A Delsarte–Yudin test of orthogonal simplices with 4, 4, 4 and 4 vertices as a ground state of 1/(r² + 1)² on S¹¹

N = 16 classical particles lie on the unit sphere in ℝ¹², and r is the chord between two. The energy E sums 1/(r² + 1)² over all 120 pairs, and E₀ is its minimum. The candidate is the vertices of regular simplices of 4, 4, 4 and 4 points, centred at 0 in mutually orthogonal subspaces.

Bounds are rounded outwards (lower ones down, upper ones up). Unlike other decimals, differences from a bound (also as percentages) use its printed value.

The simplices contain 24 pairs with inner product −1/3, and the other 96 pairs are orthogonal.

With t = x·y = 1 − r²/2, a pair has f(t) = 1/(3 − 2t)². The zonal polynomials of S¹¹ are P₁ = t, P₂ = (12t² − 1)/11, P₃ = (14t³ − 3t)/11, … Decimals are calculated from unrounded values, and then rounded.
t | partners n | f | P₂ | P₃
−1/3 | 3 | 9/121 | 1/33 | 13/297
0 | 12 | 1/9 | −1/11 | 0
So E/N = ½ Σ n f = 565/726. The candidate's structure factors S_k = 1 + Σ n P_k are S₁ = 0, S₂ = 0, S₃ = 112/99, so it's a 2-design. Any configuration's S_k are sums of squares, and for h = Σ c_k P_k,
2E/N = 16c₀ − h(1) + Σ n (f − h) + Σ_(k≥1) c_k S_k.
A bound needs h ≤ f and c₁, c₂, … ≥ 0.

Interpolating f at its own −1/3, −1/3, 0, 0 gives Newton coefficients 9/121, 108/1331, 116/1331, 320/3993, and h = 4414/35937 + (41588/251559) P₁ + (421/3267) P₂ + (160/2541) P₃. It proves E₀/N ≥ 0.74261, and misses the candidate by (c₃S₃)/2 ≈ 0.0356.

In an ideal 2-design, the 15 partners would have Σt = −1, Σt² = 1/3. Radau quadrature puts them at −1 and the root of 21t + 1, with weights 0.3, 14.7. The divided differences of f at −1, −1/21, −1/21 are
order 0: 1/25, 441/4225, 441/4225
order 1: 1428/21125, 37044/274625
order 2: 19404/274625
Newton's products expand as
t + 1 = 1 + P₁
(t + 1)(t + 1/21) = 11/84 + (22/21) P₁ + (11/12) P₂
So h = 6418/54925 + (38892/274625) P₁ + (17787/274625) P₂. The slack f − h = (1764/274625)(t + 1)(t + 1/21)²(23 − 11t)/(3/2 − t)² is nonnegative on [−1, 1). Hence E₀/N ≥ (16c₀ − h(1))/2 = (16 × 6418/54925 − 88769/274625)/2, and
0.77318 ≤ E₀/N ≤ 0.77824.

These bounds differ by 0.00506, which is 3.0% of the 0.166 saved over random positions. Of the slack, 82.3% comes from t = −1/3 and 17.7% from t = 0. The best of 100 numerical descents has the candidate's energy, to 0.01% of the gap, so its optimality is left open here.

Lower degrees give 0.763 (degree 1, contacts at −0.067).